A nuclear rotor with a frozen quasiparticle at spin 25/2: bounds from sums of squares

A rigid core with rotational constants a_k = 6, 3, 1 carries a fixed angular momentum j = (0, 0, 11/2). Its energy is Σ a_k (S_k − j_k)², less the constant 30.25. On the 26 states of S = 25/2, with [S_x, S_y] = iS_z,
H = 6 S_x² + 3 S_y² + S_z² − 11 S_z.
Bound the lowest eigenvalue E.

Bounds are rounded outwards (lower ones down, upper ones up). Gaps and percentages come from the printed numbers, unless stated otherwise.

A coherent state along the unit vector n has ⟨S_x²⟩ = 150 n_x² + 6.25, so ⟨H⟩ = 900 n_x² + 450 n_y² + 150 n_z² − 137.5 n_z + 62.5. At n = (0, 0, 1), E ≤ 75.00. At the unrounded minimum the curvatures of ⟨H⟩/S are 59.00 and 131.0, so harmonic fluctuations would lower its 75.000 by (√131.0 − √59.00)²/4, to 71.457 (uncertified). With m the projection on the unrounded best n, the states m = 23/2 and 21/2 lie 95.0 and 183 above m = 25/2, and |⟨25/2|H|21/2⟩| ≈ 26.0. Mixing m ≥ 21/2 gives E ≤ 71.383, m ≥ 17/2 gives E ≤ 71.183 and m ≥ 9/2 gives E ≤ 71.173.

Berezin–Lieb. H is an integral over coherent-state projectors, which resolve the identity, of a function found by S_x → 13.5 n_x and S_x² → 13.5·14 n_x² − 6.75. So E is at least that function's minimum on the sphere. The function is 1134 n_x² + 567 n_y² + 189 n_z² − 148.5 n_z − 67.5. Adding −113.4 (n² − 1) and completing squares, E ≥ −67.5 + 113.4 − 74.25²/75.6 ≥ −27.03.

Real squares. Adding −0.58 times the Casimir S_x² + S_y² + S_z² = 168.75 gives H − 97.875 = 5.42 S_x² + 2.42 S_y² + 0.42 S_z² − 11 S_z. Completing each square, E ≥ 97.875 − 5.5²/0.42 ≥ 25.85. Equality would need the sharp values S_x = 0, S_y = 0 and S_z ≈ 13.1, against ΔS_x ΔS_y ≥ |⟨S_z⟩|/2 ≈ 6.55.

Complex squares are positive too, and bring in the commutators:
A = 5.3012 S_x + 3.4927 iS_y, A†A = 28.10272144 S_x² + 12.19895329 S_y² − 18.51550124 S_z,
B = 0.3012 S_z − 3.75365, B†B = 0.09072144 S_z² − 2.26119876 S_z + 14.0898883225.
With −0.6988 times the Casimir,
H − 117.9225 = 5.3012 S_x² + 2.3012 S_y² + 0.3012 S_z² − 11 S_z = A†A/5.3012 + B†B/0.3012 + r S_y² − 3.75365²/0.3012,
where r = 2.3012 − 3.4927²/5.3012 ≈ 3.2×10⁻⁵ > 0. So E ≥ 117.9225 − 3.75365²/0.3012 ≥ 71.143.

Diagonalization gives E ≤ 71.17243, which is about 3.83 below the best coherent state's 75.000. Gaps are shares of that 3.83. The ground state's unrounded moments give ⟨A†A/5.3012⟩ ≈ 0.00027, ⟨B†B/0.3012⟩ ≈ 0.029 and ⟨r S_y²⟩ ≈ 0.00030. The harmonic estimate is too high by 7.4%. The best sums of squares of polynomials of degree d in the spin give these bounds, beside the (uncertified) moments of their dual solutions. Each row has its own certificate, which isn't printed, so d = 1 can beat the rounded squares above.
d | operators | E ≥ | gap | ⟨S_x²⟩ | ⟨S_y²⟩ | ⟨S_z²⟩ | ⟨S_z⟩ | time
1 | 4 | 71.14362 | 0.75% | 4.10 | 9.45 | 155.19 | 12.46 | 30 ms
2 | 9 | 71.17241 | 0.00052% | 4.12 | 9.42 | 155.21 | 12.45 | 70 ms
exact | – | 71.17242 | – | 4.12 | 9.42 | 155.21 | 12.45 | –

For other spins, with the linear terms multiplied by S/12.5, the energy, that scale and each method's gap are below. The row S = 25/2 uses the figures above, and the others unrounded ones.
S | E ≤ | scale | Berezin–Lieb | real squares | d = 1 | d = 2
3 | 13.54 | 1.05 | 2488% | 1018% | 146% | 1.4%
6 | 29.42 | 1.91 | 2559% | 1133% | 0.94% | ≤0.01%
25/2 | 71.18 | 3.83 | 2564% | 1183% | 0.75% | 0.00052%
25 | 179.97 | 7.53 | 2563% | 1206% | 0.44% | ≤0.01%
50 | 510.06 | 14.9 | 2560% | 1218% | 0.24% | ≤0.01%